Ground-state bootstrap of a chain of quartic oscillators

On the whole of ℝ⁴, with ħ = 1, H = ½(p_x² + p_y² + p_z² + p_w²) + V and
  V = 0.5(x² + y² + z² + w²) + 0.5(x⁴ + y⁴ + z⁴ + w⁴) + 2[(x − y)² + (y − z)² + (z − w)²].
Bound the ground energy E₀ on both sides.

Bounds, including derived ones, are rounded outwards (lower ones down, upper ones up). Widths, growth factors and percentages come from the printed numbers, and keep two significant digits.

Expanded, V = 0.5x⁴ + 0.5y⁴ + 0.5z⁴ + 0.5w⁴ + 2.5x² − 4xy + 4.5y² − 4yz + 4.5z² − 4zw + 2.5w². The ground state is invariant under (x, y, z, w) → (−x, −y, −z, −w) and (x, y, z, w) → (w, z, y, x). The partial derivatives of V are
  V_x = 2x³ + 5x − 4y
  V_y = 2y³ − 4x + 9y − 4z
  V_z = 2z³ − 4y + 9z − 4w
  V_w = 2w³ − 4z + 5w
Stationarity, ⟨[H, O]⟩ = 0, gives
  O = xp_x: ⟨p_x²⟩ = 2⟨x⁴⟩ + 5⟨x²⟩ − 4⟨xy⟩
  O = yp_y: ⟨p_y²⟩ = 2⟨y⁴⟩ − 4⟨xy⟩ + 9⟨y²⟩ − 4⟨yz⟩
  O = xp_y − yp_x: −2⟨x³y⟩ + 2⟨xy³⟩ − 4⟨x²⟩ + 4⟨xy⟩ − 4⟨xz⟩ + 4⟨y²⟩ = 0
  O = xp_z − zp_x: −2⟨x³z⟩ + 2⟨xz³⟩ − 4⟨xy⟩ + 4⟨xz⟩ − 4⟨xw⟩ + 4⟨yz⟩ = 0
  O = yp_w − wp_y: −2⟨y³w⟩ + 2⟨yw³⟩ + 4⟨xw⟩ − 4⟨yz⟩ − 4⟨yw⟩ + 4⟨zw⟩ = 0
  O = zp_w − wp_z: −2⟨z³w⟩ + 2⟨zw³⟩ + 4⟨yw⟩ − 4⟨z²⟩ − 4⟨zw⟩ + 4⟨w²⟩ = 0
So E₀ = ⟨ε⟩, with ε = 1.5x⁴ + 1.5y⁴ + 1.5z⁴ + 1.5w⁴ + 5x² − 8xy + 9y² − 8yz + 9z² − 8zw + 5w².

Every state has ⟨O†O⟩ ≥ 0, and the ground state also has ⟨O†[H, O]⟩ ≥ 0, as O cannot lower its energy. For O = ∂_x + W, with a polynomial W, these are ⟨P⟩ ≥ 0 and ⟨N⟩ ≥ 0, where
  P = xV_x + W² − W_x, N = ½V_xx − 2WV_x + 0.5|∇W|², and likewise in the other variables.

From below:
  O = ∂_x + 2.2x − 0.81y − 0.12z − 0.05w: P₁ = 2x⁴ + 9.84x² − 7.564xy − 0.528xz − 0.22xw + 0.6561y² + 0.1944yz + 0.081yw + 0.0144z² + 0.012zw + 0.0025w² − 2.2
  O = ∂_y − 0.81x + 2.9y − 0.73z − 0.12w: P₂ = 2y⁴ + 0.6561x² − 8.698xy + 1.1826xz + 0.1944xw + 17.41y² − 8.234yz − 0.696yw + 0.5329z² + 0.1752zw + 0.0144w² − 2.9
  O = ∂_z − 0.12x − 0.73y + 2.9z − 0.81w: P₃ = 2z⁴ + 0.0144x² + 0.1752xy − 0.696xz + 0.1944xw + 0.5329y² − 8.234yz + 1.1826yw + 17.41z² − 8.698zw + 0.6561w² − 2.9
  O = ∂_w − 0.05x − 0.12y − 0.81z + 2.2w: P₄ = 2w⁴ + 0.0025x² + 0.012xy + 0.081xz − 0.22xw + 0.0144y² + 0.1944yz − 0.528yw + 0.6561z² − 7.564zw + 9.84w² − 2.2
  ε − 0.498P₁ − 0.496P₂ − 0.496P₃ − 0.498P₄ = 0.504x⁴ + 0.508y⁴ + 0.508z⁴ + 0.504w⁴ − 0.234133x² − 0.0117952xy − 0.0187476xz + 0.0262752xw − 0.2335874y² − 0.0254944yz − 0.0187476yw − 0.2335874z² − 0.0117952zw − 0.234133w² + 5.068
This is 4.94 plus a sum of squares, whose exact Gram matrix has size 11.
Hence E₀ ≥ 4.94.

From above:
  O = ∂_x + 2.7x − 0.053y + 0.137z + 0.092w: N₅ = −10.8x⁴ + 0.212x³y − 0.548x³z − 0.368x³w − 24x² + 22.13xy − 1.37xz − 0.92xw − 0.424y² + 1.096yz + 0.736yw + 6.160021
  O = ∂_y − 0.053x + 3.32y − 0.057z + 0.137w: N₆ = 0.212xy³ − 13.28y⁴ + 0.228y³z − 0.548y³w − 0.424x² + 27.514xy − 0.88xz + 1.096xw − 56.76y² + 27.586yz − 2.466yw − 0.456z² + 1.096zw + 10.0236135
  O = ∂_z + 0.137x − 0.057y + 3.32z − 0.053w: N₇ = −0.548xz³ + 0.228yz³ − 13.28z⁴ + 0.212z³w + 1.096xy − 2.466xz + 1.096xw − 0.456y² + 27.586yz − 0.88yw − 56.76z² + 27.514zw − 0.424w² + 10.0236135
  O = ∂_w + 0.092x + 0.137y − 0.053z + 2.7w: N₈ = −0.368xw³ − 0.548yw³ + 0.212zw³ − 10.8w⁴ + 0.736xz − 0.92xw + 1.096yz − 1.37yw − 0.424z² + 22.13zw − 24w² + 6.160021
  −ε − 0.21N₅ − 0.16N₆ − 0.16N₇ − 0.21N₈ = 0.768x⁴ − 0.04452x³y + 0.11508x³z + 0.07728x³w − 0.03392xy³ + 0.08768xz³ + 0.07728xw³ + 0.6248y⁴ − 0.03648y³z + 0.08768y³w − 0.03648yz³ + 0.11508yw³ + 0.6248z⁴ − 0.03392z³w − 0.04452zw³ + 0.768w⁴ + 0.10784x² − 1.2249xy + 0.6685xz + 0.03568xw + 0.2436y² − 1.28784yz + 0.6685yw + 0.2436z² − 1.2249zw + 0.10784w² − 5.79476514
This is −6.3 plus a sum of squares, whose exact Gram blocks have sizes 11 and 4.
Hence E₀ ≤ 6.3.

Give weight 1 to x, y, z and w and weight 2 to each momentum. Both conditions, for all O up to a total weight, and stationarity, for products of two such O, form a semidefinite program in the moments. Its least and greatest ⟨H⟩ bound E₀, and its duals are checked exactly. The width between the bounds is relative to the zero-point energy, E₀ − min V ≈ 5.15.

constraints | free moments | lower | upper | width | seconds
⟨V⟩ with position moments only | 25 | 0 | none | — | 0.03
weight 2, without ⟨O†[H, O]⟩ ≥ 0 | 23 | 4.95 | none | — | 0.04
weight 2 (19 operators) | 23 | 4.95 | 5.443 | 0.096 | 0.06
weight 3 (55 operators) | 79 | 5.15290 | 5.1603 | 0.0014 | 0.6
weight 4 (140 operators) | 209 | 5.15323123 | 5.153247 | 3.1×10⁻⁶ | 15

Trial states give E₀ ≤ 5.45 (Hartree product) and E₀ ≤ 5.15323198 (15 oscillator states a variable). The bootstrap's upper bound passes the first at weight 2.

With constraints left out at weight 3, each bound's distance from the opposite end of the best interval, [5.15323123, 5.15323198], grows by the factor in brackets:

restriction | lower | upper
momenta appear in no product | 5.1513 (×5.8) | 5.30 (×21)
no O above weight 2 mixes variables | 5.1509 (×7.0) | 5.166 (×1.8)
no O above weight 2 mixes three variables | 5.15289 (×1.0) | 5.1603 (×1.0)
⟨O†O⟩ only to weight 2 | 4.95 (×610) | 5.45 (×42)
no O of weight 3 acts on y or z | 5.073 (×240) | 5.251 (×14)

The same constraints bound other means. The further columns are uncertified.

mean of | certified at weight 3 | a loose optimum at weight 2, without ⟨O†[H, O]⟩ ≥ 0 | Hartree product state
x² | [0.2284, 0.2305] | 0.2608 | 0.20
y² | [0.1939, 0.1952] | 0.22 | 0.16
xy | [0.0628, 0.0643] | 0.085 | 0 within 10⁻⁴
yw | [0.0249, 0.0262] | 0.040 | 0 within 10⁻⁴
x⁴ | [0.1520, 0.1569] | 0.06800 | 0.12
p_x² | [1.2000, 1.2043] | 1.10 | 1.24

The loose optimum has ⟨x⁴⟩/⟨x²⟩² = 1.00, as if |x| took a single value, while the true ratio is in [2.86, 3.01]. The covariance of x and y is in [0.0628, 0.0643], so they are correlated. A Gaussian with variances 0.2, 0.16, 0.16 and 0.2 gives E₀ ≤ 5.450, above the best upper bound by 5.8% of the zero-point energy.